Ising model on the 1/5-depleted square lattice, with J₁, J₁′, J₂, J₃ and h

The infinite 1/5-depleted square lattice consists of the integer points (x, y) with x + 2y not divisible by 5, with metric R² = x² + y². Each site has a spin σ = ±1, and H = Σ J σᵢσⱼ − Σ h σᵢ, counting each pair once, with couplings labelled by symmetry class.

class | R² | example | pairs per site
1 | 1 | (1,0) to (2,0) | 1
1′ | 1 | (0,1) to (1,1) | 1/2
2 | 2 | (1,0) to (0,1), ends share no class-1 neighbours | 1
3 | 4 | (1,0) to (3,0), a site at its midpoint | 1

Bound the ground-state energy per site, E₀, for (J₁, J₁′, J₂, J₃, h) = (3, 1, 1, −1, 2), (3, 1, −1, 1, 6), (3, 2, 3, −1, 13), (12, 5, −4, 9, 17), (4, −1, −3, 3, 3) and (−3, −1, 1, 1, 1).

With spatial averages M = ⟨σ⟩ and C = ⟨σᵢσⱼ⟩, the energy per site is E = J₁C₁ + (1/2)J₁′C₁′ + J₂C₂ + J₃C₃ − hM. An inequality that holds in every state of a small cluster can be averaged over all the cluster's symmetry images. That makes it a linear constraint on these moments in any configuration, periodic or not. Below, a, b, c, … are the values on a cluster's sites, in order, and brackets give the classes of their pairs. Each step adds a constraint that the last optimum violates, and minimizes E again. The steps were picked from a wider search, with the final certificate known.

For (3, 1, 1, −1, 2), E = −2M + 3C₁ + (1/2)C₁′ + C₂ − C₃. Term by term, E ≥ −15/2 at the moments (M, C₁, C₁′, C₂, C₃) = (1, −1, −1, −1, 1).
On the pair a (1,0), b (2,0) [in class 1], L₁ = ⟨(1−a)(1−b)⟩ = 1 − 2M + C₁ ≥ 0. It was −2 at the last optimum; now linear programming gives E ≥ −11/2 at (0, −1, −1, −1, 1).
On the right triangle a (1,0), b (0,1), c (1,1) [ac in class 1; bc in 1′; ab in 2], ⟨(a+b+c)²⟩ = 3 + 2C₁ + 2C₁′ + 2C₂ ≥ 1, as the sum is odd, so L₂ = 1 + C₁ + C₁′ + C₂ ≥ 0. It was −2; now E ≥ −9/2 at (0, −1, 1, −1, 1).
On (1,0), (2,0), (3,0) [ab in 1; bc in 1′; ac in 3], (a+b−c)² ≥ 1 gives L₃ = 1 + C₁ − C₁′ − C₃ ≥ 0. It was −2; now E ≥ −7/2 at (0, −1, −1, 1, 1).
The certificate is E + 7/2 = L₁ + L₂ + (1/2)L₃ + (1/2)(1 + C₁) + (1/2)(1 − C₃), in which no term is negative. From above, a search of periodic cells suggests σ = −1 only where x + y ≡ 0 mod 2 (8-site cell). Per cell 8 of 8, 4 of 4, 0 of 8 and 0 of 8 pairs are antiparallel, which matches the optimum, so E₀ = −7/2.
Relative to the ordering energy (a uniformly random configuration’s energy minus this one’s), 7/2, the gap went 114%, 57%, 29%, 0, and dropping one constraint reopens it to 57% (L₁), 57% (L₂) or 29% (L₃). As C₁′ = −1 − L₃ + (1 + C₁) + (1 − C₃), and C₁′ ≥ −1 always, any configuration within ε of E₀ has −1 ≤ C₁′ ≤ −1 + 2ε.

For (3, 1, −1, 1, 6), E = −6M + 3C₁ + (1/2)C₁′ − C₂ + C₃. With L₁ to L₃, E ≥ −11/2 at (1, 1, −1, 1, −1).
On (1,0), (3,0) [in class 3], L₄ = ⟨(1−a)(1−b)⟩ = 1 − 2M + C₃ ≥ 0. It was −2, but (0, −1, −1, 1, −1) still reaches −11/2.
On the sites of L₃, (a+b+c)² ≥ 1 gives L₅ = 1 + C₁ + C₁′ + C₃ ≥ 0. It was −2; now E ≥ −9/2 at (1/2, 0, −1, 1, 0).
On (0,1), (1,1) [in class 1′], L₆ = ⟨(1−a)(1−b)⟩ = 1 − 2M + C₁′ ≥ 0. It was −1, but (1/3, −1/3, −1/3, 1, −1/3) still reaches −9/2.
On a (1,0), b (2,0), c (0,1), d (1,1), e (2,1), add these lines, whose means follow the arrows:
  −(a + b + d + e) → −4M
  ab + ad + be + de → 4C₁
  −2ac → −2C₂
  2ce → 2C₃
  bd − ae → 0, in a further class 2′, with R² = 2
Over 2⁵ states the least sum is −4, so L₇ = 2 − 2M + 2C₁ − C₂ + C₃ ≥ 0. It was −2/3; now E ≥ −4 at (1/2, 0, 0, 1, 0).
The certificate is E + 4 = (3/2)L₁ + (1/4)L₄ + (1/2)L₆ + (3/4)L₇ + (1/4)(1 − C₂). Take σ = −1 only at (0,−1), (−1,0), (1,0), (0,1), with periods (4,−2), (2,4) (16-site cell). Per cell 8 of 16, 4 of 8, 0 of 16 and 8 of 16 pairs are antiparallel, which matches the optimum, so E₀ = −4.
Relative to the ordering energy, 4, the gap went 38%, 38%, 13%, 13%, 0, and dropping one constraint reopens it to 23% (L₁), 13% (L₄), 13% (L₆) or 13% (L₇). For general couplings the multipliers are (h − J₁′ − 2J₃)/2 on L₁, (2J₃ + h − 2J₁ − J₁′)/4 on L₄, J₁′/2 on L₆, (2J₁ + J₁′ + 2J₃ − h)/4 on L₇ and (h − 2J₁ − J₁′ − 4J₂ − 2J₃)/4 on (1 − C₂). Varying h alone, the proof holds for 5 ≤ h ≤ 9. Below 5 the structure is beaten by σ = −1 only where x + y ≡ 0 mod 2 (8-site cell), with moments (0, −1, −1, 1, 1). Above 9 it is beaten by σ = +1 everywhere, with moments (1, 1, 1, 1, 1).

For (3, 2, 3, −1, 13), E = −13M + 3C₁ + C₁′ + 3C₂ − C₃. With L₁ to L₇, E ≥ −13 at (1, 1, 1, −1, 1).
On (1,0), (0,1) [in class 2], L₈ = ⟨(1−a)(1−b)⟩ = 1 − 2M + C₂ ≥ 0. It was −2; now E ≥ −23/3 at (1/3, −1/3, −1/3, −1/3, 1).
On the sites of L₇, add:
  −(a + b + d + e) → −4M
  ab + ad + be + de → 4C₁
  2ac → 2C₂
  −2ce → −2C₃
  bd − ae → 0, in class 2′
Over 2⁵ states the least sum is −4, so L₉ = 2 − 2M + 2C₁ + C₂ − C₃ ≥ 0. It was −2/3; now E ≥ −15/2 at (1/2, 0, 0, 0, 1).
The certificate is E + 15/2 = (5/2)L₁ + L₆ + (11/4)L₈ + (1/4)L₉ + (3/4)(1 − C₃). Take σ = −1 only at (0,−1), (0,1), (2,1), (0,3), with periods (4,−2), (2,4) (16-site cell). Per cell 8 of 16, 4 of 8, 8 of 16 and 0 of 16 pairs are antiparallel, which matches the optimum, so E₀ = −15/2.
Relative to the ordering energy, 15/2, the gap went 73%, 2.2%, 0, and dropping one constraint reopens it to 16% (L₁), 20% (L₆), 73% (L₈) or 2.2% (L₉). The simpler choice of σ = −1 only where 2x − y ≡ 1, 4, 8, 12 mod 15 (12-site cell) has moments (1/3, −1/3, −1/3, −1/3, 1/3), so the certificate's nonzero term is 1 − C₃ = 2/3, and it lies (3/4)·(2/3) = 1/2 above the lower bound.

For (12, 5, −4, 9, 17), E = −17M + 12C₁ + (5/2)C₁′ − 4C₂ + 9C₃. With L₁ to L₉, E ≥ −89/6 at (1/3, −1/3, −1/3, 1/3, −1/3).
The certificate is E + 89/6 = (5/3)L₁ + (8/3)L₄ + (7/3)L₅ + (1/6)L₆ + 4L₇. Take σ = −1 only where x + y ≡ 0 mod 3 (12-site cell). Per cell 8 of 12, 4 of 6, 4 of 12 and 8 of 12 pairs are antiparallel, which matches the optimum, so E₀ = −89/6.
Relative to the ordering energy, 89/6, dropping one constraint reopens the gap to 4.5% (L₁), 18% (L₄), 13% (L₅), 1.1% (L₆) or 52% (L₇). For general couplings the multipliers are (4J₁ − J₁′ + 8J₂ − 2J₃ + h)/6 on L₁, (2J₂ + 4J₃ + h − 2J₁ − J₁′)/6 on L₄, (2J₁ + J₁′ + 4J₂ + 2J₃ − h)/6 on L₅, (2J₁′ + h − 2J₁ − 4J₂ − 2J₃)/6 on L₆ and −J₂ on L₇. Varying J₂ alone, the proof holds for −21/4 ≤ J₂ ≤ −15/4. Above −15/4 the structure is beaten by σ = −1 only where 2x − y ≡ 1, 4 mod 5 (4-site cell), with moments (0, −1, 1, −1, −1).

For (4, −1, −3, 3, 3), E = −3M + 4C₁ − (1/2)C₁′ − 3C₂ + 3C₃. With L₁ to L₉, E ≥ −15/2 at (−1, −1, 1, 1, −1).
On the sites of L₂, (a−b+c)² ≥ 1 gives L₁₀ = 1 + C₁ − C₁′ − C₂ ≥ 0. It was −2; now E ≥ −6 at (0, 0, 0, 1, −1).
The certificate is E + 6 = (5/4)L₄ + (3/2)L₅ + (1/4)L₇ + 2L₁₀ + (3/4)(1 − C₂). Take σ = −1 only where 2x − y ≡ 1, 2, 8, 9 mod 10 (8-site cell). Per cell 4 of 8, 2 of 4, 0 of 8 and 8 of 8 pairs are antiparallel, which matches the optimum, so E₀ = −6.
Relative to the ordering energy, 6, the gap went 25%, 0, and dropping one constraint reopens it to 8.3% (L₅), 2.8% (L₇) or 25% (L₁₀). Dropping just L₄ costs nothing. The simpler choice of σ = −1 only where 2x − y ≡ 1, 4 mod 5 (4-site cell) has moments (0, −1, 1, −1, −1), so the certificate's nonzero term is 1 − C₂ = 2, and it lies (3/4)·2 = 3/2 above the lower bound.

For (−3, −1, 1, 1, 1), E = −M − 3C₁ − (1/2)C₁′ + C₂ + C₃. With L₁ to L₁₀, E ≥ −11/2 at (0, 1, 1, −1, −1).
On the sites of L₂, (a+b−c)² ≥ 1 gives L₁₁ = 1 − C₁ − C₁′ + C₂ ≥ 0. It was −2; now E ≥ −9/2 at (0, 1, −1, −1, −1).
The certificate is E + 9/2 = (1/2)L₄ + (1/2)L₁₁ + (5/2)(1 − C₁) + (1/2)(1 + C₂) + (1/2)(1 + C₃). Take σ = −1 only where 3x + y ≡ 1, 2, 8, 9 mod 10 (8-site cell). Per cell 0 of 8, 4 of 4, 8 of 8 and 8 of 8 pairs are antiparallel, which matches the optimum, so E₀ = −9/2.
Relative to the ordering energy, 9/2, the gap went 22%, 0, and dropping one constraint reopens it to 22% (L₁₁). Dropping just L₄ costs nothing. As C₁′ = −1 − L₁₁ + (1 − C₁) + (1 + C₂), and C₁′ ≥ −1 always, any configuration within ε of E₀ has −1 ≤ C₁′ ≤ −1 + 2ε.

The searches whose results were kept took 0.4 s.